The low levels of HeH₄⁵⁺ as an uneven chain

Nuclei 1–5, of charges 1, 1, 1, 2, 1, are fixed on the z axis at 0, 0.9, 1.5, 2.4 and 3.6. An electron in ℝ³, at distances r₁, …, r₅ from them, has H = −½Δ − 1/r₁ − 1/r₂ − 1/r₃ − 2/r₄ − 1/r₅ in atomic units. Which levels lie below −1.71125, and in what order?

Bounds are rounded outwards (lower ones down, upper ones up). Gaps come from the printed bounds.

The point group is C∞v, and no two sites are equivalent. Sectors with axial angular momentum 0, 1, 2 are σ, π, δ; π is 2-fold. The second level of σ is called 2σ. One s orbital on each of the 5 sites spans 5×σ, and the 15 p orbitals span 5×σ and 5×π.

The table gives the distances Rᵢⱼ and, from their unrounded values, the potential of the other charges Zⱼ and ⟨H⟩ (rounded up) in each nucleus's own 1s orbital.
site | to 1 | to 2 | to 3 | to 4 | to 5 | Σ Zⱼ/Rᵢⱼ | 1s energy
1 | 0 | 0.9 | 1.5 | 2.4 | 3.6 | 2.89 | −2.93
2 | 0.9 | 0 | 0.6 | 1.5 | 2.7 | 4.48 | −3.65
3 | 1.5 | 0.6 | 0 | 0.9 | 2.1 | 5.03 | −3.92
4 | 2.4 | 1.5 | 0.9 | 0 | 1.2 | 3.03 | −4.91
5 | 3.6 | 2.7 | 2.1 | 1.2 | 0 | 2.79 | −2.92

By Birman–Schwinger, the levels below −(1.85)²/2 are as many as the eigenvalues above 1.85 of Σ ZᵢPᵢₙ/n, where Zᵢ is site i's charge and Pᵢₙ projects on its shell n of Sturmians (hydrogen orbitals with exponent 1.85) in the inner product of −½Δ + 1.71125. Past shell N, replacing 1/n by 0 can only lower that count, and by 1/(N+1) only raise it. The larger count is finite once 6/(N+1) < 1.85, from N = 3 on. Interval arithmetic gives these numbers of levels in each sector, and of states in all:
N | σ | π | others | states | time
2 | ≥2 | ≥0 | ≥0 | ≥2 | 6 ms
3 | 3–7 | 1–2 | 0 | 5–11 | 20 ms
4 | 4–5 | 1–2 | 0 | 6–9 | 20 ms
6 | 5 | 2 | 0 | 9 | 30 ms
Once angular momentum 3 has no level, the centrifugal term empties all higher ones. So exactly 9 states, not counting spin, lie below −1.71125.

Moving the exponent from 1.85 until a count changes encloses each level E.
level | N=4 (0.1 s) | N=8 (0.2 s) | N=20 (4.1 s) | functions | last gap/(−E)
1σ | [−5.30, −4.84] | [−5.185, −5.132] | [−5.1677, −5.1630] | 1050 | 0.09%
2σ | [−4.06, −3.43] | [−3.925, −3.868] | [−3.9083, −3.9043] | 1050 | 0.1%
3σ | [−2.91, −2.21] | [−2.748, −2.694] | [−2.7342, −2.7315] | 1050 | 0.1%
4σ | [−2.47, −1.75] | [−2.18, −2.06] | [−2.1422, −2.1348] | 1050 | 0.3%
5σ | [−2.10, −1.51] | [−1.985, −1.942] | [−1.9738, −1.9719] | 1050 | 0.1%
1π | [−2.64, −2.42] | [−2.5979, −2.5884] | [−2.59605, −2.59586] | 950 | 0.007%
2π | [−1.93, −1.51] | [−1.851, −1.833] | [−1.84724, −1.84698] | 950 | 0.01%
Of 10 pairs of levels in different sectors, these columns order 6, 10 and 10. N = 20 proves 1σ < 2σ < 3σ < 1π < 4σ < 5σ < 2π.

The first excitation, to 2σ, costs between 1.25 and 1.27.

With all lengths times 2, N = 20 gives 1σ in [−3.552, −3.530], 2σ in [−2.7983, −2.7924], 3σ in [−2.0926, −2.0875], 1π in [−1.83323, −1.83267], 4σ in [−1.8821, −1.8725], 5σ in [−1.564, −1.552] and 2π in [−1.48295, −1.48228]. So on the way 1π crosses 4σ.